A spin-4 Bose gas with collision energies 1, 8, 0, 1, 3: bounds for all particle numbers

N bosons of spin f = 4 share one spatial mode, so each has 9 states. With n_F the number of pairs of total spin F = 0, 2, 4, 6, 8,
H = n₀ + 8 n₂ + n₆ + 3 n₈.
Bound the ground-state energy E_N for every N, and the energy per pair e = lim 2E_N/N².

Bounds are rounded outwards (lower ones down, upper ones up).

The energy per pair is linear in the fractions x_F of pairs with each F, and any condensate bounds it from above. In one Zeeman state the x_F are squared Clebsch–Gordan coefficients, and the energies are about 3 for |4⟩, 2.067 for |3⟩, 1.547 for |2⟩, 3.119 for |1⟩ and 2.610 for |0⟩. The lowest has x = (0, 0, 45/143, 14/55, 28/65). Among all superpositions of two Zeeman states, the following have the two lowest interior minima. The state √p |3⟩ + √(1 − p) |−3⟩ has (31/15) p² + (31/15) (1 − p)² + (3547/2145) p(1 − p), which is 12413/8580 ≤ 1.447 at p = 1/2. The state √p |2⟩ + √(1 − p) |−2⟩ has at most (1106/715) p² + (1106/715) (1 − p)² + 2.8921 p(1 − p), which is at most 1.497 at p = 1/2. Varying all 9 amplitudes gives e ≤ 1.285, with x ≈ (0.11111, 0, 0.22844, 0.40404, 0.25641).

For k = 1, …, 8, the rank-k multipole's square, N + 2 Σ R_k(F) n_F with the 6j symbol R_k(F) = 9{4 4 F; 4 4 k}, isn't negative. So G_k = Σ R_k(F) x_F ≥ −1/(N − 1), which tends to 0. Minimizing over the x_F under such conditions bounds e from below. Start from e ≥ 0 at x₄ = 1, and each time impose the violated one that gains most.
1. G₁ = (−20 x₀ − 17 x₂ − 10 x₄ + x₆ + 16 x₈)/20 is −0.5 there. Imposing G₁ ≥ 0 gives e ≥ 0.909, at x₄ = 1/11 and x₆ = 10/11. In its place, G₅ (which was −0.29) would give 0.407, G₄ (which was −0.23) would give 0.189 and G₂ (which was −0.15) would give 0.129.
2. G₂ = (1540 x₀ + 883 x₂ − 230 x₄ − 791 x₆ + 784 x₈)/1540 is −37/77 there. Imposing G₂ ≥ 0 gives e ≥ 1.110, at x₄ = 224/429, x₆ = 16/99 and x₈ = 37/117. In its place, G₃ (which was −0.097) would give 0.958.
3. G₅ = (−572 x₀ + 247 x₂ − 166 x₄ + 241 x₆ + 16 x₈)/572 is −0.0746 there. Imposing G₅ ≥ 0 gives e ≥ 1.284, at x₀ = 1/9, x₄ = 98/429, x₆ = 40/99 and x₈ = 10/39. In its place, G₄ (which was −0.033) would give 1.132.
All 8 now hold. As Σ x_F = 1,
x₀ + 8 x₂ + x₆ + 3 x₈ = 551/429 + (199/429) G₁ + (98/39) G₂ + (7/3) G₅ + (303/65) x₂,
so for every N, (551/429) N(N − 1) − (2278/429) N ≤ 2E_N ≤ 1.285 N(N − 1).

Before rounding, the two sides agree within 10⁻⁵, so no condensate beats the best one found by more than that, while the mean over all pair states is 7/3. Unrounded, the best condensate has G₁ ≈ 0, G₂ ≈ 0, G₃ ≈ 0, G₄ ≈ 0.23, G₅ ≈ 0, G₆ ≈ 0.28, G₇ ≈ 0, G₈ ≈ 0.14.

At finite N, the bounds on E_N are:
N | ≥ (same certificate) | ≥ (linear program at this N) | ≤ (diagonalization) | ≤ (condensate)
6 | 3.3 | 9.1 | 13.3 | 19.3
8 | 14.7 | 21.0 | 28.6 | 36.0
9 | 22.3 | 28.6 | 38.5 | 46.3
12 | 52.9 | 58.1 | 74.5 | 84.9
16 | 111.6 | 113.1 | 140.4 | 154.2